When does the finite-range well 1/r + 4r first bind in two dimensions, |m| = 1? Pointwise and averaged bounds

Take H = −∇² − g v(r) (ħ = 1, mass ½) in the continuum in two dimensions, with v(r) = 1/r + 4r for r < 1 and v = 0 beyond. Bound states with |m| = 1 appear at g = g₁, g₂, …. Write the radial function at zero energy as r f, and bound g₁ by iterating from f₀ = 1. Compare the start 1 − r⁴/3, and the case of |m| = 2.

Bounds are rounded outwards (lower ones down, upper ones up), and Temple's parameter ρ is rounded down. Errors and gaps come from the printed numbers.

Let h = Gf be the bounded solution of −h″ − 3h′/r = v f on r ≤ 1 with h′(1) = −2h(1), which joins on to the radial function 1/r outside. G has a positive kernel and eigenvalues 1/gⱼ, so g₁ lies between the extremes of f/Gf for any positive f (Collatz–Wielandt). Put fₙ₊₁ = Gfₙ.

v f₀ = 1/r + 4r
f₁ = 7/6 − r/3 − 4r³/15
f₀/f₁ has its minimum 1/(7/6) = 6/7 ≈ 0.85714 at r = 0, and has its maximum 1/(17/30) = 30/17 ≈ 1.7647 at r = 1. Indeed f₀ − (6/7)f₁ = 2r(5 + 4r²)/35 ≥ 0.
v f₁ = 7/(6r) − 1/3 + 14r/3 − 8r²/5 − 16r⁴/15
f₂ = 89/90 − 7r/18 + r²/24 − 14r³/45 + r⁴/15 + r⁶/45
f₁/f₂ has its minimum (7/6)/(89/90) = 105/89 ≈ 1.1798 at r = 0, and has its maximum (17/30)/(151/360) = 204/151 ≈ 1.3510 at r = 1. Indeed f₁ − (105/89)f₂ = r(1340 − 525r + 1072r² − 840r³ − 280r⁵)/10680 ≥ 0.
v f₂ = 89/(90r) − 7/18 + 1439r/360 − 28r²/15 + 7r³/30 − 56r⁴/45 + 13r⁵/45 + 4r⁷/45
f₃ = 175837/226800 − 89r/270 + 7r²/144 − 1439r³/5400 + 7r⁴/90 − r⁵/150 + 7r⁶/270 − 13r⁷/2835 − 4r⁹/4455
f₂/f₃ has its minimum (89/90)/(175837/226800) = 224280/175837 ≈ 1.2755 at r = 0, and has its maximum (151/360)/(14227/44550) = 74745/56908 ≈ 1.3134 at r = 1. Then f₄ is found in the same way, but not written out.

G is symmetric, so aᵢ₊ⱼ = ∫₀¹ r³ v fᵢ fⱼ dr depends only on i + j, and each aₖ/aₖ₊₁ is a Rayleigh quotient above g₁.
a₀ = 1/3 + 4/5 = 17/15 ≈ 1.133333
a₁ = 7/18 − 1/12 + 14/15 − 4/15 − 2/15 = 151/180 ≈ 0.8388889, a₀/a₁ = 204/151 ≈ 1.350993
a₂ = 89/270 − 7/72 + 1439/1800 − 14/45 + 1/30 − 7/45 + 13/405 + 4/495 = 14227/22275 ≈ 0.6386981, a₁/a₂ = 74745/56908 ≈ 1.313436
a₃ = 18281477/37422000 ≈ 0.4885222, a₂/a₃ = 23901360/18281477 ≈ 1.307409
a₄ ≈ 0.37397265, a₃/a₄ ≈ 1.306305

Temple's inequality needs a number ρ ≤ g₂. Here Tr G = ∫₀¹ r v dr/2 = 7/6 ≈ 1.1667, so g₁ ≤ a₁/a₂ ≤ 1.314 gives g₂ ≥ 1/(7/6 − 1/1.314) ≥ 2.46. With ρ = 2.46, g₁ ≥ (ρaₖ₊₁ − aₖ)/(ρaₖ₊₂ − aₖ₊₁) if the numerator is positive, and k = 0 gives about 0.930333/0.732308. The row for fₙ gives the extremes of fₙ₋₁/fₙ, and then Temple's lower and Rayleigh's upper bound from the unrounded moments up to a₂ₙ, each pair with its relative gap.

iterate | least ratio | greatest | gap/g₁ | Temple | Rayleigh | gap/g₁
f₁ | 0.85 | 1.77 | 70% | 1.270 | 1.3135 | 3.3%
f₂ | 1.17 | 1.351 | 14% | 1.30505 | 1.30631 | 0.096%
f₃ | 1.275 | 1.3135 | 2.9% | 1.306004 | 1.306052 | 0.0037%
f₄ | 1.2993 | 1.3075 | 0.63% | 1.3060401 | 1.30604193 | 0.00014%

A validated node count gives 1.306041531 < g₁ < 1.306041532, and g₂ ≈ 6.607. Measured from the middle of that interval, the last step divided the least ratio's error by 4.6 and Rayleigh's by 26. Knowing g₂ ≥ 6.6 would raise Temple's bound at f₂ to 1.3060321, and cut its error from 0.076% to 0.00072%.

Starting instead from f₀ = 1 − r⁴/3:
v f₀ = 1/r + 4r − r³/3 − 4r⁵/3
f₁ = 109/105 − r/3 − 4r³/15 + r⁵/105 + 4r⁷/189
f₀/f₁ has its minimum 1/(109/105) = 105/109 ≈ 0.96330 at r = 0, and has its maximum (2/3)/(443/945) = 630/443 ≈ 1.4221 at r = 1. Indeed f₀ − (105/109)f₁ = r(315 + 252r² − 327r³ − 9r⁴ − 20r⁶)/981 ≥ 0.
v f₁ = 109/(105r) − 1/3 + 436r/105 − 8r²/5 − 37r⁴/35 + 8r⁶/135 + 16r⁸/189
f₂ = 89/105 − 109r/315 + r²/24 − 436r³/1575 + r⁴/15 + 37r⁶/1680 − r⁸/1350 − 2r¹⁰/2835
f₁/f₂ has its minimum (109/105)/(89/105) = 109/89 ≈ 1.2247 at r = 0, and has its maximum (443/945)/(11459/32400) = 106320/80213 ≈ 1.3255 at r = 1. Indeed f₁ − (109/89)f₂ = r(1825920 − 1030050r + 1460736r² − 1648080r³ + 192240r⁴ − 544455r⁵ + 427200r⁶ + 18312r⁷ + 17440r⁹)/20185200 ≥ 0.
a₀ = 1/3 + 4/5 − 2/21 − 8/27 + 1/99 + 4/117 = 106228/135135 ≈ 0.7860880
a₁ = 237161/396900 ≈ 0.5975334, a₀/a₁ = 44615760/33914023 ≈ 1.315555
a₂ ≈ 0.4568727, a₁/a₂ ≈ 1.307877
So a₁/a₂ gives g₁ ≤ 1.3079, an error of 0.14% instead of 0.57%, and f₁/f₂ lies between 1.224 and 1.326, a gap of 7.8% instead of 14%.

For |m| = 2, the radial function is r²f, −h″ − 5h′/r = v f with h′(1) = −4h(1), and aᵢ₊ⱼ = ∫₀¹ r⁵ v fᵢ fⱼ dr. From f₀ = 1:
v f₀ = 1/r + 4r
f₁ = 7/12 − r/5 − 4r³/21
f₀/f₁ has its minimum 1/(7/12) = 12/7 ≈ 1.7143 at r = 0, and has its maximum 1/(27/140) = 140/27 ≈ 5.1852 at r = 1. Indeed f₀ − (12/7)f₁ = 4r(21 + 20r²)/245 ≥ 0.
v f₁ = 7/(12r) − 1/5 + 7r/3 − 104r²/105 − 16r⁴/21
f₂ = 1117/5040 − 7r/60 + r²/60 − r³/9 + 13r⁴/420 + 4r⁶/315
f₁/f₂ has its minimum (7/12)/(1117/5040) = 2940/1117 ≈ 2.6321 at r = 0, and has its maximum (27/140)/(13/240) = 324/91 ≈ 3.5604 at r = 1. Indeed f₁ − (2940/1117)f₂ = r(12558 − 5145r + 11960r² − 9555r³ − 3920r⁵)/117285 ≥ 0.
a₀ = 1/5 + 4/7 = 27/35 ≈ 0.7714286
a₁ = 7/60 − 1/30 + 1/3 − 13/105 − 8/105 = 13/60 ≈ 0.2166667, a₀/a₁ = 324/91 ≈ 3.560440
a₂ = 1117/25200 − 7/360 + 569/4410 − 13/180 + 41/3780 − 2/45 + 43/3465 + 16/4095 = 4873721/75675600 ≈ 0.06440281, a₁/a₂ = 16396380/4873721 ≈ 3.364243
a₃ ≈ 0.019396231, a₂/a₃ ≈ 3.320377
a₄ ≈ 0.0058618506, a₃/a₄ ≈ 3.308892
Tr G² = 173/1680 ≈ 0.10298 and g₁ ≤ a₁/a₂ ≤ 3.365 allow ρ = 8.25. Temple's quotient at f₂ is about 0.0956161/0.0289640, so the moments give 3.3012 ≤ g₁ ≤ 3.3089, while f₁/f₂ lies between 2.63 and 3.57. These gaps are 0.23% and 28% of the node count's g₁ ≈ 3.304.